Delsarte–Yudin bounds for 34 pure states on ℂP² with the soft-core repulsion 1/(1 + (r/0.8)⁶)

N = 34 pure states of a system with 3 levels act as classical particles. Unit vectors x and y have the distance r = √(1 − |⟨x,y⟩|²). The energy E sums 1/(1 + (r/0.8)⁶) over all 561 pairs, and E₀ is its minimum. Particles may coincide.

Bounds are rounded outwards (lower ones down, upper ones up). Gaps and the slack on the trial come from the printed bounds.

Write 1/(1 + (r/0.8)⁶) as f(t), with t = |⟨x,y⟩|². The zonal polynomials of ℂP² are P₁ = (3t − 1)/2, P₂ = (10t² − 8t + 1)/3, P₃ = (35t³ − 45t² + 15t − 1)/4, P₄ = (126t⁴ − 224t³ + 126t² − 24t + 1)/5, P₅ = (462t⁵ − 1050t⁴ + 840t³ − 280t² + 35t − 1)/6, … By the addition theorem, each structure factor S_k = 1 + (1/17) Σ_pairs P_k(t) is a sum of squares. For h = Σ c_k P_k,
E = 578 c₀ − 17 h(1) + Σ_pairs (f − h) + 17 Σ_(k≥1) c_k S_k,
so E₀ ≥ 578 c₀ − 17 h(1) if h ≤ f and c₁, c₂, … ≥ 0. Numerically f = 0.496 + 0.674 P₁ + 0.0304 P₂ − 0.211 P₃ − 0.0502 P₄ + 0.0463 P₅ + 0.0234 P₆ + … The negative P₃ term rules out h = f.

Linear programs find h, and interval arithmetic proves h ≤ f. The dual optimum (uncertified) gives a particle w partners at each contact point t, and its first negative S_k shows the least degree worth trying next.
degree | t (w) with w ≥ 0.01 | f(t) | lower bound | next S_k ≤ −0.002 (k ≤ 20) | seconds
1 | 0.194 (28.1), 1 (4.9) | 0.334, 1 | 242.417 | – | 0.04

The best of 300 descents puts the particles on 7 sites, to within r = 0.02: 6 sites holding 5 and 1 site holding 4. Pairs of sites lie at t = 0.216 (×15), 0.239 (×6). Its S_k start 0.0015, 2.2, 8.5, 3.3, 4.2, 6.4. Its verified energy gives 242.417 ≤ E₀ ≤ 242.886. Random positions average 278.42, so the correlation energy (the amount that the upper bound saves) is 35.53. Relative to the correlation energy, the gap is 1.3% at degree 1.

A short certificate is exactly
h = 0.44879 + 0.5512 P₁,
with h ≤ f proved on 11 subintervals. It has h(1) = 0.99999 against f(1) = 1, so E₀ ≥ 242.400. Its slack on the trial is 0.486. From unrounded values, S₁ supplies 3.0% of that. The table shares out the rest, assigning the trial's pairs to the nearest local minimum of f − h.
t | P₁ | f | h | pairs | share of slack
0.194 | −0.209 | 0.33362 | 0.33359 | 495 | 96.9%
1 | 1 | 1.00000 | 0.99999 | 66 | 0.1%

The same h gives E₀ ≥ 0.224395N² − 0.499995N for every N.
N | lower | trial's sites × occupancy | upper
32 | 213.780 | 4×5 + 3×4 | 214.281
33 | 227.86 | 4×5 + 3×4 + 1×1 | 228.93
34 | 242.400 | 6×5 + 1×4 | 242.886
35 | 257.384 | 2×6 + 3×5 + 2×4 | 258.127
36 | 272.816 | 3×6 + 2×5 + 2×4 | 273.622

Must particles come close? If all pairs have r ≥ r₀, h ≤ f is only needed there, and degree 20 gives E ≥ 242.444 for r₀ = 0.02, E ≥ 242.589 for r₀ = 0.05 and E ≥ 243.100 for r₀ = 0.1. The last exceeds the upper bound, so every ground state has a pair with r < 0.1.